Euler–Rayleigh sums for a confined well in three dimensions

(a) A particle in three dimensions is kept in r < 1, with ∂ψ/∂n = −ψ at r = 1. It has H = p² − λv, with ħ = 1 and v = r. Enclose the coupling λ₁ above which it has a negative level with angular momentum ℓ = 1. Also bound the next such coupling λ₂ with the same symmetry.
(b) As in (a), with v = r³.

Bounds are rounded outwards (lower ones down, upper ones up). Gaps and percentages come from the rounded numbers as printed.

(a) Writing ψ = rYf(r), with Y a spherical harmonic, makes f a radial function in 5 dimensions, with ∇²f = f″ + 4f′/r and weight r⁴. The wall sets f′(1) = −2f(1). The regular solution of −∇²f = λvf is Σ(−λ)ᵏfₖ, with f₀ = 1, and each rⁿ in vfₖ puts rⁿ⁺²/((n + 2)(n + 5)) into fₖ₊₁. With cₖ = fₖ(1) + fₖ′(1)/2, Σ(−λ)ᵏcₖ is entire of order ½ and equals Π(1 − λ/λⱼ). Newton's identities give sₖ = Σλⱼ⁻ᵏ, and sₖ^(−1/k) < λ₁ < sₖ₋₁/sₖ.

Order 1:
  f₁ = r³/18
  c₁ = 5/36
  s₁ = c₁ = 5/36
so λ₁ ≥ 7.2.

Order 2:
  f₂ = r⁶/972
  c₂ = 1/243
  s₂ = c₁s₁ − 2c₂ = 25/1296 − 2/243 = 43/3888
so λ₁ ≥ 9.5 and λ₁ ≤ 12.56.

Order 3:
  f₃ = r⁹/104976
  c₃ = 11/209952
  s₃ = c₁s₂ − c₂s₁ + 3c₃ = 215/139968 − 5/8748 + 11/69984 = 157/139968
so λ₁ ≥ 9.624 and λ₁ ≤ 9.86.

Order 4:
  f₄ = r¹²/18895680
  c₄ = 7/18895680
  s₄ = c₁s₃ − c₂s₂ + c₃s₁ − 4c₄ = 785/5038848 − 43/944784 + 55/7558272 − 7/4723920 = 8773/75582720
so λ₁ ≥ 9.6342 and λ₁ ≤ 9.6638.

So 9.6342 ≤ λ₁ ≤ 9.6638, a gap of 0.31% of λ₁ itself. Numerically (uncertified) λ₁ ≈ 9.63542. On the same scale the lower bounds 7.2000, 9.5000, 9.6240 and 9.6342 miss it by 25%, 1.4%, 0.12% and 0.013%, and the upper bounds 12.5600, 9.8600 and 9.6638 by 30%, 2.3% and 0.29%.

Removing the first term from s₂, which works best, gives λ₂ ≥ (43/3888 − 1/9.6638²)^(−1/2) ≥ 53.3, against about 65.5 (uncertified).

(b) Order 1:
  f₁ = r⁵/40
  c₁ = 7/80
  s₁ = c₁ = 7/80
so λ₁ ≥ 11.42.

Order 2:
  f₂ = r¹⁰/5200
  c₂ = 3/2600
  s₂ = c₁s₁ − 2c₂ = 49/6400 − 3/1300 = 89/16640
so λ₁ ≥ 13.673 and λ₁ ≤ 16.36.

Order 3:
  f₃ = r¹⁵/1404000
  c₃ = 17/2808000
  s₃ = c₁s₂ − c₂s₁ + 3c₃ = 623/1331200 − 21/208000 + 17/936000 = 71/184320
so λ₁ ≥ 13.7437 and λ₁ ≤ 13.8852.

Order 4:
  f₄ = r²⁰/645840000
  c₄ = 11/645840000
  s₄ = c₁s₃ − c₂s₂ + c₃s₁ − 4c₄ = 497/14745600 − 267/43264000 + 119/224640000 − 11/161460000 = 64183/2292645888
so λ₁ ≥ 13.74767 and λ₁ ≤ 13.75951.

So 13.74767 ≤ λ₁ ≤ 13.75951, a gap of 0.086% of λ₁ itself. Numerically (uncertified) λ₁ ≈ 13.747968. On the same scale the lower bounds 11.42000, 13.67300, 13.74370 and 13.74767 miss it by 17%, 0.55%, 0.031% and 0.0022%, and the upper bounds 16.36000, 13.88520 and 13.75951 by 19%, 1.0% and 0.084%.

Removing the first term from s₂, which works best, gives λ₂ ≥ (89/16640 − 1/13.75951²)^(−1/2) ≥ 122.5, against about 143.7 (uncertified).